The vorticity at which a superconducting disc nucleates in a non-uniform field

The linearized Ginzburg–Landau operator H = (−i∇ − A)² acts on the continuum disc r < 1, with ∂ψ/∂r = −2ψ at r = 1. The field is B = 6 + 4r², plus a line of 0.5 flux quanta at the centre, where ψ vanishes, so A_φ = 0.5/r + 3r + r³. Which angular factor e^(imφ) has the lowest level E, and what is E?

Bounds are rounded outwards (lower ones down, upper ones up). Gaps come from the printed numbers.

The enclosed flux is Φ = 0.5 + 3r² + r⁴ quanta, and sector m has the potential (m − Φ)²/r². Since 0.5 ≤ Φ ≤ 4.5, any m < 0 or m > 5 has a higher potential everywhere than the nearer of those two, and can't be lowest. Put x = r² and write the radial function as r^|m − 0.5| f(x). For f > 0 obeying the boundary conditions, a sector's lowest level lies within the range of Hf/f (Barta). When its numerator and denominator are expanded in x^j(1 − x)^(n − j), with n the larger degree, Hf/f is a weighted mean of the ratios of their coefficients. Numerical solutions suggest separating the sectors at 7.2.

m = 1: Hf = −4x f″ − 6f′ − (3 − 8x − 6x² − x³)f, with f′(1) = −(5/4)f(1).
  f = 20 − 33x + 25x² − 10x³ + 2x⁴, f′ = −33 + 50x − 30x² + 8x³,
  Hf/f = (138 − 241x + 201x² − 92x³ + 31x⁴ − 19x⁵ + 2x⁶ + 2x⁷)/(20 − 33x + 25x² − 10x³ + 2x⁴).
The ratios are 138/20 ≈ 6.90, 725/107 ≈ 6.78, 1653/247 ≈ 6.69, 2128/320 ≈ 6.65, 1683/252 ≈ 6.68, 815/121 ≈ 6.74, 214/33 ≈ 6.48, 22/4 ≈ 5.50, all below 7.2.

m = 0: Hf = −4x f″ − 6f′ + (3 + 10x + 6x² + x³)f, with f′(1) = −(5/4)f(1).
  f = 11 − 9x + 2x², f′ = −9 + 4x,
  Hf/f = (87 + 43x − 18x² − 23x³ + 3x⁴ + 2x⁵)/(11 − 9x + 2x²).
The ratios are 87/11 ≈ 7.91, 478/46 ≈ 10.39, 1024/76 ≈ 13.47, 1051/62 ≈ 16.95, 510/25 ≈ 20.40, 94/4 ≈ 23.50, all above 7.2.

m = 2: Hf = −4x f″ − 10f′ − (9 − 6x − 6x² − x³)f, with f′(1) = −(7/4)f(1).
  f = 47 − 79x + 59x² − 23x³ + 4x⁴, f′ = −79 + 118x − 69x² + 16x³,
  Hf/f = (367 − 659x + 519x² − 218x³ + 101x⁴ − 55x⁵ + x⁶ + 4x⁷)/(47 − 79x + 59x² − 23x³ + 4x⁴).
The ratios are 367/47 ≈ 7.809, 1910/250 ≈ 7.640, 4272/572 ≈ 7.469, 5337/732 ≈ 7.291, 4084/567 ≈ 7.203, 1952/266 ≈ 7.338, 532/70 ≈ 7.600, 60/8 ≈ 7.500, all above 7.2.

m = 3: Hf = −4x f″ − 14f′ − (15 − 4x − 6x² − x³)f, with f′(1) = −(9/4)f(1).
  f = 28 − 45x + 27x² − 6x³, f′ = −45 + 54x − 18x²,
  Hf/f = (210 − 185x − 21x² − 44x³ + 93x⁴ − 9x⁵ − 6x⁶)/(28 − 45x + 27x² − 6x³).
The ratios are 210/28 ≈ 7.50, 1075/123 ≈ 8.74, 2204/222 ≈ 9.93, 2222/212 ≈ 10.48, 1135/114 ≈ 9.96, 296/33 ≈ 8.97, 38/4 ≈ 9.50, all above 7.2.

m = 4: Hf = −4x f″ − 18f′ − (21 − 2x − 6x² − x³)f, with f′(1) = −(11/4)f(1).
  f = 32 − 51x + 29x² − 6x³, f′ = −51 + 58x − 18x²,
  Hf/f = (246 − 141x − 51x² − 90x³ + 111x⁴ − 7x⁵ − 6x⁶)/(32 − 51x + 29x² − 6x³).
The ratios are 246/32 ≈ 7.69, 1335/141 ≈ 9.47, 2934/254 ≈ 11.55, 3216/240 ≈ 13.40, 1815/126 ≈ 14.40, 512/35 ≈ 14.63, 62/4 ≈ 15.50, all above 7.2.

m = 5: Hf = −4x f″ − 22f′ − (27 − 6x² − x³)f, with f′(1) = −(13/4)f(1).
  f = 39 − 64x + 36x² − 7x³, f′ = −64 + 72x − 21x²,
  Hf/f = (355 − 144x − 108x² − 156x³ + 152x⁴ − 6x⁵ − 7x⁶)/(39 − 64x + 36x² − 7x³).
The ratios are 355/39 ≈ 9.10, 1986/170 ≈ 11.68, 4497/301 ≈ 14.94, 5072/277 ≈ 18.31, 2921/140 ≈ 20.86, 808/37 ≈ 21.84, 86/4 ≈ 21.50, all above 7.2.

So the ground state has m = 1. Polynomials fitted to flatten Hf/f about the numerical energies, checked exactly, for it and for m = 2, which lies about 0.767 higher:
degree | E ≥ | E ≤ | m = 2 level ≥ | ≤ | E's gap/splitting | seconds
3 | 6.21 | 7.05 | 6.95 | 7.88 | 1.1 | 0.01
4 | 6.682 | 6.697 | 7.444 | 7.470 | 0.020 | 0.02
6 | 6.68986 | 6.69050 | 7.45694 | 7.45754 | 8.3e-4 | 0.02
8 | 6.69017509 | 6.69017544 | 7.4572412 | 7.4572437 | 4.6e-7 | 0.03

The candidate sectors' lowest levels are about 13.428 (m = 0), 6.690 (m = 1), 7.457 (m = 2), 9.538 (m = 3), 13.344 (m = 4) and 19.055 (m = 5).

The lowest sector as B is scaled, with the flux line fixed:
factor | m | lower | upper
0.3 | 1 | 4.2325 | 4.2326
0.55 | 1 | 4.6065 | 4.6066
0.85 | 1 | 5.8379 | 5.8380
1 | 1 | 6.6901 | 6.6902
1.1 | 1 | 7.3177 | 7.3178